Bounds on the spread of a 5σ hole in BCl

BCl has a bond of 1.72 Å, with z pointing from B to Cl. Ĥ is the Coulomb Hamiltonian of 10 electrons (12 more are frozen) in 8 orbitals: 5σ² 6σ² 2π⁴ 7σ² of Hartree–Fock (RHF) in cc-pVTZ, and the 3 virtual combinations closest to the STO-3G space. Its rounded integrals define a finite-basis problem, not the continuum one. Energies are in eV, with totals counted from E(RHF) = −484.156 Eh. The Fock levels are 5σ −31.53 (86% on Cl), 6σ −18.18 (70% on Cl), 2π −14.24 (93% on Cl), 7σ −10.35 (89% on B), 3π 4.65 (93% on B) and 8σ 12.39 (67% on B). Percentages are uncertified weights of orbitals on atoms and, below, of vectors in excitations i → a of the RHF determinant (only the largest are listed).

ψ is the lowest of 328 ¹A₁ states (in C₂v). An electron is suddenly removed from 5σ. Bound the probability F(t) that the ion is left less than t above ψ, from k Lanczos steps on the normalized hole state. Their diagonal and off-diagonal elements a_k and b_k are fixed by its first 2k energy moments (ψ comes from an untimed, verified diagonalization). Bounds are rounded outwards. Widths are taken from the printed bounds; other table entries, intermediate steps and diagnostics use unrounded values.

The 5σ spin orbital has occupation 0.9986, and its hole spreads over 616 ²A₁ states with mean a₁ = 31.612, against Koopmans' 31.53. The variance, b₁² = 4.476², is 24% 5σ 7σ → 8σ, 22% 5σ 2π → 3π and 14% 6σ 2π → 3π. By Cantelli, F(24) ≤ 4.476²/(4.476² + 7.612²) < 0.258 and F(48) ≥ 16.388²/(4.476² + 16.388²) ≈ 0.930.

With a₂ = 46.447 and b₂ = 13.412, the orthonormal polynomials at t = 36 are p₁ = 4.388/4.476 = 0.9803 and p₂ = (−10.447×0.9803 − 4.476)/13.412 = −1.0973. So a line at 36 can hold at most 1/(1 + 0.9803² + 1.0973²) < 0.317. It does so when the Lanczos matrix is extended to 3×3 with the diagonal element 36 − 13.412×0.9803/(−1.0973) ≈ 48.0, which gives the rounded weights 0.6729 at 29.1, 0.3160 at 36 and 0.0111 at 61. By the Chebyshev–Markov–Stieltjes inequalities, its weight below t, without and with that line, encloses the true one: F(36) is in [0.672, 0.989]. No gap is needed.

The chain goes on with (a, b) = (53.4, 19.7), (57.6, 28.1), …, and 32 steps take 8 ms. The table bounds F(t), and its last row the most that any cell of a fine partition of the energy axis can hold:
t | k = 1 | k = 2 | k = 4 | k = 8 | k = 16 | k = 32
24 | [0, 0.258] | [0, 0.099] | [0, 0.054] | [0, 0.038] | [0.002, 0.017] | [0.004, 0.009]
28 | [0, 0.606] | [0, 0.444] | [0, 0.407] | [0.001, 0.295] | [0.003, 0.231] | [0.007, 0.140]
30 | [0, 0.886] | [0, 0.877] | [0.004, 0.844] | [0.009, 0.822] | [0.040, 0.751] | [0.140, 0.643]
32 | [0.007, 1] | [0.135, 0.977] | [0.221, 0.958] | [0.346, 0.932] | [0.423, 0.915] | [0.495, 0.887]
34 | [0.221, 1] | [0.476, 0.985] | [0.524, 0.977] | [0.637, 0.955] | [0.717, 0.936] | [0.804, 0.921]
36 | [0.489, 1] | [0.672, 0.989] | [0.701, 0.984] | [0.764, 0.970] | [0.828, 0.950] | [0.884, 0.930]
40 | [0.778, 1] | [0.830, 0.997] | [0.858, 0.992] | [0.878, 0.986] | [0.901, 0.976] | [0.916, 0.961]
48 | [0.930, 1] | [0.930, 1] | [0.951, 0.999] | [0.962, 0.997] | [0.973, 0.995] | [0.980, 0.993]
any one line | ≤ 1 | ≤ 0.96 | ≤ 0.88 | ≤ 0.85 | ≤ 0.74 | ≤ 0.53

Diagonalization (uncertified) finds the main lines 0.17 at 28.55 (37% 6σ 2π → 3π), 0.12 at 29.56 (28% 6σ 2π → 3π), 0.28 at 30.49 (38% 2π 7σ² → 3π 8σ) and 0.19 at 32.82 (38% 2π² → 8σ). The widest interval left, at t = 30, is 0.44 eV from the line at 29.56. By k = 32, at least 47% of the 5σ hole is provably outside its strongest line.

For each hole, the same bounds on F at a window's two ends bound the weight in it:
hole | occupation | a₁ | b₁ | k | heaviest Ritz line | window | weight in it
5σ | 0.999 | 31.61 | 4.48 | 32 | 0.451 at 29.14 | 27 to 31 | [0.294, 0.770]
6σ | 0.989 | 18.48 | 4.13 | 32 | 0.460 at 18.46 | 16 to 20 | [0.906, 0.910]
2π | 0.995 | 14.42 | 3.74 | 32 | 0.909 at 13.59 | 12 to 16 | [0.950, 0.951]
7σ | 0.963 | 10.72 | 4.05 | 32 | 0.934 at 9.80 | 8 to 12 | [0.934, 0.935]